Particular solutions in a notched pentagon

The vertices are A(1, 0), B(5, 1), C(3, 4), D(2, 2) and E(0, 1), anticlockwise. Enclose the lowest eigenvalues of the continuum −∇² with hard walls.

Bounds are rounded outwards (lower ones down, upper ones up), and the relative error ε is rounded up.

In polar coordinates about a corner, with θ = 0 on the next side and continuous across the polygon, write [ν] = J_ν(1.77r) sin νθ. If ν is a multiple of 180°/angle, this vanishes on both adjacent sides. The sum u of the terms below solves −∇²u = 1.77²u exactly, and is fitted to be small on the walls. Every fit starts from an accurate finite-element estimate of the level.

corner | angle | terms | r, θ at (3, 1.6) | value there
A | 120.96° | 0.02[1.488] − 1.57[2.976] − 2.02[4.464] | 2.561, 24.6° | −1.167
B | 70.35° | 1.35[2.559] − 0.04[5.118] | 2.088, 39.6° | 0.603
C | 60.26° | 0.3[2.987] | 2.400, 26.6° | 0.128
D | 216.87° | 1.4[0.830] − 0.53[1.660] + 0.12[2.490] + 0.74[3.320] − 0.45[4.150] − 0.26[4.980] + 0.95[5.810] | 1.077, 131.6° | 0.967
E | 71.57° | 0.42[2.515] − 1.46[5.030] | 3.059, 56.3° | 0.468

side | u at its midpoint, corner by corner | proved bound on its size along the side
AB | 0.0151 − 0.0690 + 0.0443 = −0.0096 | 0.013
BC | −0.2963 + 0.1269 + 0.1721 = 0.0027 | 0.0087
CD | 0.3932 + 0.0388 − 0.4334 = −0.0014 | 0.0059
DE | 0.3300 − 0.3015 − 0.0367 = −0.0082 | 0.012
EA | −0.1124 + 0.0369 + 0.0803 = 0.0048 | 0.015

On the disc of radius 1.05 about (3, 1.6), the angular mean of u is 0.999 J₀(1.77r), whose square integrates to 0.999²π×1.05²(J₀² + J₁²), with J₀ = 0.306 and J₁ = 0.582 at the rim. So ‖u‖ ≥ 1.22. Then ε = (wall maximum)√area/‖u‖ ≤ 0.015√8.5/1.22 ≤ 0.036, and Moler–Payne puts a level between 1.77²/(1 ± ε), in [3.02, 3.25]. It is λ₁, since finite elements prove λ₂ ≥ 5.50. Longer sums, with the wavenumber refitted, give:

terms | relative error ε | lower | upper | time
16 | 0.032 | 3.02 | 3.23 | 0.1 s
24 | 0.0013 | 3.1150 | 3.1232 | 0.2 s
32 | 5.5×10⁻⁵ | 3.11887 | 3.11923 | 0.2 s
40 | 6.7×10⁻⁶ | 3.119030 | 3.119073 | 0.2 s
48 | 1.3×10⁻⁶ | 3.1190475 | 3.1190557 | 0.3 s

With one corner left out and all 32 terms placed at the others, ε is 0.18 without D (ν = 0.830), 0.0044 without A (ν = 1.488), 0.00094 without B (ν = 2.559), 0.00027 without E (ν = 2.515) and 0.00019 without C (ν = 2.987).

Higher levels are enclosed in the same way, and numbered by finite-element bounds on their neighbours.

level | the one before ≤ | the next ≥ | ε, 48 terms | enclosure
2 | 3.12 | 7.96 | 4.6×10⁻⁶ | 5.553900 to 5.553952
3 | 5.56 | 8.48 | 4.6×10⁻⁶ | 8.059211 to 8.059286
4 | 8.06 | 12.3 | 8.2×10⁻⁶ | 8.60043 to 8.60058